Exactly solvable pieces for the mixed-spin (1/2, 2) Heisenberg model on a bond-depleted body-centred cubic lattice, J = (1, 1, 1, 1)

Spins 1/2 (A sites) and 2 (B sites) sit on an infinite body-centred cubic lattice with 1/5 of its bonds removed. Its 3D cell has five sites (A, B1 to B4), and B1(0,0,1) is B1 shifted by (0,0,1) cells. Each cell's 16 bonds form four symmetry classes:
class 1, J₁ = 1: A–B1(0,0,1), A–B2, A–B3, A–B4 (making four-arm stars)
class 2, J₂ = 1: B1–B3, B1–B4(1,−1,−1), B2–B3(0,1,0), B2–B4(−1,0,−1) (making chains)
class 3, J₃ = 1: A–B1(1,0,1), A–B2(1,0,0), A–B3(1,0,0), A–B4(1,0,0) (making four-arm stars)
class 4, J₄ = 1: B1–B2, B1–B2(1,0,0), B3–B4(0,−1,0), B3–B4(1,−1,0) (making chains)
H = Σ J Sᵢ·Sⱼ counts each bond once, with ħ = 1. Bound the ground-state energy per site, e.

Decimal bounds are rounded outwards (lower ones down, upper ones up). Gaps and percentages come from the printed numbers.

Let cₖ be the mean of ⟨S·S⟩ over class k. The classes have 4/5, 4/5, 4/5 and 4/5 bonds per site, so e = (4/5)c₁ + (4/5)c₂ + (4/5)c₃ + (4/5)c₄. An operator inequality on a small piece, averaged over its symmetry copies, constrains c₁, c₂, c₃ and c₄ in any state. Minimizing e under such constraints gives a lower bound. A piece's sites are numbered as listed, and a sum of spins shares its letter with its quantum number.

Single bonds allow −3/2 ≤ c₁, c₃ ≤ 1 for spins 1/2 and 2 and −6 ≤ c₂, c₄ ≤ 4 for spins 2 and 2, so e ≥ −12, with the optimum c = (−3/2, −6, −3/2, −6).

Stars.
(a) On the six-arm star {B1, A(0,0,−1), A(−1,0,−1), B2, B3, B2(1,0,0), B4(1,−1,−1)}, K = S₂+…+S₇ and T = S₁+K give S₁·K = (1/2)T(T+1) − (1/2)K(K+1) − 3, with minimum −20 at (K, T) = (9, 7) (next −18 at (8, 6), then −16 at (7, 5)). Its bonds 1–2 (class 1), 1–5, 1–7 (class 2), 1–3 (class 3) and 1–4, 1–6 (class 4) give c₁ + 2c₂ + c₃ + 2c₄ ≥ −20, which the last optimum's −27 violates.
(b) On the eight-arm star {A, B2, B3, B4, B1(0,0,1), B2(1,0,0), B3(1,0,0), B4(1,0,0), B1(1,0,1)}, K = S₂+…+S₉ and T = S₁+K give S₁·K = (1/2)T(T+1) − (1/2)K(K+1) − 3/8, with minimum −17/2 at (K, T) = (16, 31/2) (next −8 at (15, 29/2), then −15/2 at (14, 27/2)). Its bonds 1–2, 1–3, 1–4, 1–5 (class 1) and 1–6, 1–7, 1–8, 1–9 (class 3) give 4c₁ + 4c₃ ≥ −17/2, which the last optimum's −12 violates.
By (a) and (b), e = (2/5)(c₁ + 2c₂ + c₃ + 2c₄) + (1/10)(4c₁ + 4c₃) ≥ −8 − 17/20 = −177/20, now at c = (−1, −79/16, −9/8, −4).

Complete multipartite pieces.
(c) On the square {A, B1(1,0,0), B2(1,0,0), B3(1,0,0)} (opposite corners first), K = S₁+S₂, L = S₃+S₄ and T = K+L give K·L = (1/2)T(T+1) − (1/2)L(L+1) − (1/2)K(K+1), with minimum −25/2 at (K, L, T) = (5/2, 4, 3/2) (next −10 at (5/2, 3, 1/2) and (5/2, 4, 5/2)). Its bonds 2–4 (class 2), 1–3, 1–4 (class 3) and 2–3 (class 4) give c₂ + 2c₃ + c₄ ≥ −25/2, which the last optimum's −179/16 satisfies.
They gain nothing, as c = (−1, −79/16, −9/8, −4) still satisfies all 7 inequalities kept for these pieces. The others aren't listed here.

Trial states give upper bounds.
Put B2, B3 and B4 down and A and B1 up, reversing with each step along the second or third axis. Then 4 of 4, 4 of 4, 4 of 4 and 4 of 4 bonds are antiparallel, so c = (−1, −4, −1, −4) and e ≤ −8.
On each antiparallel bond, with i up and j down, now apply exp(−2iθ SˣᵢSʸⱼ), and write s = sin θ, u = cos θ. These gates commute, and a partner of spin S shortens a site's mean spin by u^(2S). Summing 2S over a site's partners gives m = 32 (A) and 18 (B1, B2, B3, B4). With g = uᵐ⁻¹, a gated bond's ⟨S·S⟩ is multiplied by gᵢgⱼ + s(gᵢ + gⱼ):
  c₁ = −u⁴⁸ − su¹⁷ − su³¹
  c₂ = −4u³⁴ − 8su¹⁷
  c₃ = −u⁴⁸ − su¹⁷ − su³¹
  c₄ = −4u³⁴ − 8su¹⁷
At s = 0.05, c ≈ (−1.03874, −4.22494, −1.03874, −4.22494) and e ≤ −8.4218.

Each row keeps the pieces above it, except in the last column. Gaps run from the exact fractions above to the −8.4218 of the gated state, relative to its magnitude.
pieces added | inequalities kept for these pieces (the strongest for each left side) | e ≥ | gap | e ≥ from these and single bonds
single bonds | 8 | −12.0000 | 42% | −12.0000
stars | 34 | −8.8500 | 5.1% | −8.8500
complete multipartite pieces | 7 | −8.8500 | 5.1% | −9.8800
The last column also rests on:
  2c₁ + c₂ + c₃ + 2c₄ ≥ −35/2, from equal weights on the complete bipartite graph of 2 + 3 sites {A, B1, B2, B3, B2(1,0,0)}
  4c₁ + 4c₃ ≥ −9, from equal weights on the complete bipartite graph of 2 + 4 sites {A, A(1,0,0), B2(1,0,0), B3(1,0,0), B4(1,0,0), B1(1,0,1)}
  for complete multipartite pieces, e = (8/25)c₂ + (4/25)(c₂ + 2c₃ + c₄) + (8/25)(2c₁ + c₂ + c₃ + 2c₄) + (1/25)(4c₁ + 4c₃) ≥ −48/25 − 2 − 28/5 − 9/25 = −247/25
Of the inequalities kept in all rows together, 36 aren't printed above, as no bound in the table needs them.

So −8.8500 ≤ e ≤ −8.4218. The gated state leaves slack 1.0228 in (a) and 0.1901 in (b). Multiplied by 2/5 and 1/10, that is 96% and 4% of the gap of 0.4282. With e ≤ −8.4218, single bonds and the lettered inequalities force c₁ ≤ 0.446; c₂ ≤ −2.402; c₃ ≤ 0.446; c₄ ≤ −2.402.

Varying J₂ alone also uses:
  c₁ + c₃ + 2c₄ ≥ −12, from equal weights on the four-arm star {B1, A(0,0,−1), A(−1,0,−1), B2, B2(1,0,0)}
  c₁ + 2c₂ + c₃ ≥ −12, from equal weights on the four-arm star {B1, A(0,0,−1), A(−1,0,−1), B3, B4(1,−1,−1)}
The bound is then a broken line:
J₂ | optimal c | e ≥
0 to 1 | (−1, −4, −9/8, −79/16) | −113/20 − (16/5)J₂
1 to 2 | (−1, −79/16, −9/8, −4) | −49/10 − (79/20)J₂